Bounds on the magnetization curve of the spin-1/2 Heisenberg antiferromagnet on the bilayer square lattice, J = (1/2, 1)

Spins 1/2 sit on the infinite bilayer square lattice. Its 2D cell has two sites (A1, A2), and A1(1,0) is A1 shifted by (1,0) cells. Each cell's five bonds form two symmetry classes:
class 1, J₁ = 1/2: A1–A1(1,0), A1–A1(0,1), A2–A2(1,0), A2–A2(0,1) (in a layer, making separate nets)
class 2, J₂ = 1: A1–A2 (rungs, making dimers)
H = Σ J Sᵢ·Sⱼ − h Σ Sᶻᵢ counts each bond once, with ħ = 1. Bound the ground-state energy per site e at every h ≥ 0, and the field h* at which all spins become polarized.

Decimal bounds and ranges are rounded outwards (lower ends down, upper ends up). Gaps come from the rounded bounds.

Let c₁, c₂ be the mean of ⟨S·S⟩ over each class, and m that of ⟨Sᶻ⟩. Then e = c₁ + (1/2)c₂ − hm. A piece with total spin T has Tᶻ ≤ T, so any rising line under its levels, plotted against T, is an operator inequality in Tᶻ. Averaged over the piece's symmetry copies, it holds for these means in any state. S₁, S₂, … are a piece's spins as listed, and a sum of spins shares its letter with its quantum number.

The bond A1–A1(1,0) has levels −3/4, 1/4 at T = 0, 1, so c₁ ≥ max[−3/4, 2m − 3/4].
The bond A1–A2 likewise gives c₂ ≥ max[−3/4, 2m − 3/4].
(a) On the five-arm star {A1, A2, A1(1,0), A1(−1,0), A1(0,1), A1(0,−1)}, K = S₂+…+S₆ and T = S₁+K give S₁·K = (1/2)T(T+1) − (1/2)K(K+1) − 3/8. Its lowest level for each T is −3/4, −5/4, −7/4, 5/4 at T = 0, 1, 2, 3, and Tᶻ averages to 6m. So
  4c₁ + c₂ ≥ max[−7/4, 18m − 31/4].
(b) On the square {A1, A2(1,0), A2, A1(1,0)} (opposite corners first), K = S₁+S₂, L = S₃+S₄ and T = K+L give K·L = (1/2)T(T+1) − (1/2)L(L+1) − (1/2)K(K+1). Its lowest level for each T is −2, −1, 1 at T = 0, 1, 2, and Tᶻ averages to 4m. So
  2c₁ + 2c₂ ≥ max[−2, 4m − 2, 8m − 3].

Minimizing e under these, with c₁ ≤ 1/4, c₂ ≤ 1/4 and |m| ≤ 1/2, gives a broken line:
h | optimal c₁, c₂ | optimal m | e ≥
0 to 2/3 | −1/4, −3/4 | 0 | −5/8
2/3 to 2 | −3/8, −1/4 | 3/16 | −1/2 − (3/16)h
2 to 3 | −1/4, −1/4 | 1/4 | −3/8 − (1/4)h
above 3 | 1/4, 1/4 | 1/2 | 3/8 − (1/2)h
As e is concave in h, and its slope is at least −1/2, only the corners need proof, each by a positive combination of the inequalities:
  h = 0: e = (1/4)c₂ + (1/4)(4c₁ + c₂) ≥ −3/16 − 7/16 = −5/8
  h = 2/3: e = (1/6)(4c₁ + c₂) + (1/3)(c₁ + c₂ − 2m) ≥ −7/24 − 1/3 = −5/8
  h = 2: e = (1/2)(c₁ − 2m) + (1/2)(c₁ + c₂ − 2m) ≥ −3/8 − 1/2 = −7/8
  h = 3: e = (c₁ − 2m) + (1/2)(c₂ − 2m) ≥ −3/4 − 3/8 = −9/8

Trial states give upper bounds. In the cone state the spins have azimuth 0° at A1, 180° at A2, advancing by 180° and 180° per cell along the axes, and one polar angle θ. So e ≤ −(3/8) sin²θ + (3/8) cos²θ − (1/2)h cos θ, which is least at cos θ = (1/3)h, up to 1.
State 1 has each class-2 bond at its lowest level with T = Tᶻ = 0: c₁ = 0, c₂ = −3/4 and m = 0, so e ≤ −3/8.
State 2 has all spins up: c₁ = 1/4, c₂ = 1/4 and m = 1/2, so e ≤ 3/8 − (1/2)h.

The pieces are added one at a time below. Gaps are relative to 0.375, the size of the trial energy at h = 0. The last column is what the inequalities allow once e is at most the trial energy, before that is rounded.
h | e ≥ from bonds | with (a) | with (b) | e ≤ | gap | m over its saturated value
0 | −1.125 | −0.625 | −0.625 | −0.375 (state 1) | 67% | ≤ 0.50
0.5 | −1.125 | −0.625 | −0.625 | −0.395 (cone) | 61% | ≤ 0.59
1 | −1.125 | −0.725 | −0.688 | −0.458 (cone) | 61% | ≤ 0.67
1.5 | −1.125 | −0.825 | −0.782 | −0.562 (cone) | 59% | ≤ 0.75
2 | −1.125 | −0.925 | −0.875 | −0.708 (cone) | 45% | 0.12 to 0.84
2.5 | −1.125 | −1.025 | −1.000 | −0.895 (cone) | 28% | 0.29 to 0.92

Above h = 3 the lower bound equals the polarized state's energy, so h* ≤ 3. The cone is lower than that state up to h = 3. So h* = 3 exactly.